Barta bounds for the 2pπ level of NaLi¹³⁺ at R = 0.5

An electron in ℝ³ has H = −½Δ − 11/r_A − 3/r_B in atomic units, with A and B fixed 0.5 apart. With ξ = (r_A+r_B)/0.5 and η = (r_B−r_A)/0.5, 2pπ is ρe^(iφ)f(ξ)g(η), in cylindrical ρ and φ, where f has no node and g has no node. We enclose its energy E without any integral.

Bounds are rounded outwards (lower ones down, upper ones up). Gaps come from the printed bounds.

The atomic ψ = ρe^(iφ)exp(−(11/2)r_A) has Hψ/ψ = −121/8 − 3/r_B, which has no floor. With both cusps, ρe^(iφ)exp(−(11/2)r_A − (3/2)r_B) has Hψ/ψ = −65/4 − (33/4)cos θ, where AB subtends θ at the electron, so −49/2 ≤ E ≤ −8.

For E = −8p², 2r_Ar_B(H−E) acts on fg as the sum of
X = −(ξ²−1)∂² − 4ξ∂ + p²(ξ²−1) − 7ξ and Y = −(1−η²)∂² + 4η∂ + p²(1−η²) − 4η.
X's lowest eigenvalue α and Y's lowest β grow with p and cancel at 2pπ, so α + β ≥ 0 at some p proves E ≥ −8p². By Barta's inequality they lie within the ranges of Xf/f and Yg/g for positive trial functions.

From below, take p = 1.61, t = (ξ−1)/(ξ+1) in [0,1), and f = (ξ+1)^(0.18) e^(−1.61ξ)h(t). Then Xf/f has the term (3.22×2.18 − 7)ξ ≥ 0.0196, and the rest is −0.940 − 0.212t − [t(1−t)²h″ + (2 − 8.08t − 0.36t²)h′]/h. Put h = exp(∫v dt) with v = 0.02. That makes the rest
−0.980 − 0.051t + 0.008t² − 0.0004t³,
which runs from −0.980 at t = 0 to −1.023 at 1. Adding the ξ term's 0.0196, α ≥ −1.01.
Put g = exp(∫v dη) with v = 1.04 + 0.3η. Then Yg/g = 2.592 − 4η − 2.592η² − (1−η²)(1.382 + 0.624η + 0.09η²) + 4η(1.04 + 0.3η)
= 1.211 − 0.464η − 0.101η² + 0.624η³ + 0.09η⁴,
whose turning and end values are 1.040 at η = −1, 1.346 at −0.47, 1.036 at 0.53 and 1.360 at 1. So β ≥ 1.03, α + β ≥ 0.02, and E ≥ −8(1.61)² ≥ −20.74. Here and below, coefficients are shown rounded, but each step and value uses the exact ones.

From above, take p = 1.587, and f = (ξ+1)^(0.205) e^(−1.587ξ)h(t). Then Xf/f has the term (3.174×2.205 − 7)ξ ≤ −0.00133, and the rest is −1.0607 − 0.2470t − [t(1−t)²h″ + (2 − 7.938t − 0.41t²)h′]/h. Put h = exp(∫v dt) with v = 0.03. That makes the rest
−1.1207 − 0.0098t + 0.0141t² − 0.0009t³,
whose turning and end values are −1.1207 at t = 0, −1.1224 at 0.36 and −1.1173 at 1. Adding the ξ term's −0.00133, α ≤ −1.118.
Put g = exp(∫v dη) with v = 1.132 + 0.146η. Then Yg/g = 2.5186 − 4η − 2.5186η² − (1−η²)(1.4274 + 0.3305η + 0.0213η²) + 4η(1.132 + 0.146η)
= 1.0911 + 0.1975η − 0.5285η² + 0.3305η³ + 0.0213η⁴,
whose turning and end values are 0.0560 at η = −1, 1.1127 at 0.24, 1.0882 at 0.75 and 1.1120 at 1. So β ≤ 1.113, α + β ≤ −0.005, and E ≤ −8(1.587)² ≤ −20.14.

At p = 1.61, α's floor −1.01 becomes −1.14 without the coefficient 0.02. At p = 1.61, β's floor 1.03 becomes −2.80 without the coefficient 1.04 and −0.16 without the coefficient 0.3. Without (ξ+1)^(0.18), Xf/f would fall like −0.56ξ and give no bound.

Tuning p and the polynomials in the two exponents, of the listed degrees in t and η, gives these bounds on E. It starts from a fit to the finite-difference results below. The slack is how far the floors lie under α and β at the true p.
degrees | lower | upper | gap/(−E) | slack under α, β | time
0, 0 | −48.6 | −11.5 | 183% | 0.2, 5 | 4 ms
0, 1 | −24.6 | −19.7 | 24% | 0.2, 1 | 30 ms
1, 2 | −20.52 | −20.17 | 1.7% | 0.0002, 0.09 | 80 ms
1, 3 | −20.305 | −20.257 | 0.24% | 0.0002, 0.01 | 90 ms
2, 4 | −20.2744 | −20.2729 | 0.0074% | <10⁻⁶, 0.0002 | 80 ms
3, 6 | −20.27389 | −20.27369 | 0.00099% | <10⁻⁶, 3×10⁻⁵ | 0.1 s
4, 8 | −20.2738019 | −20.2737999 | 9.9×10⁻⁶% | <10⁻⁶, <10⁻⁶ | 0.2 s

Finite differences, uncertified, give E ≈ −20.2738 and α = −β ≈ −1.088. At degree 2, the best Yg/g touches its floor at −1.00 (weight 0.10) and 0.54 (weight 0.90), the weights being the Lagrange multipliers of the search for the highest floor. As a distribution these have ⟨η⟩ = 0.39 and ⟨η²⟩ = 0.36, against the true 0.40 and 0.30.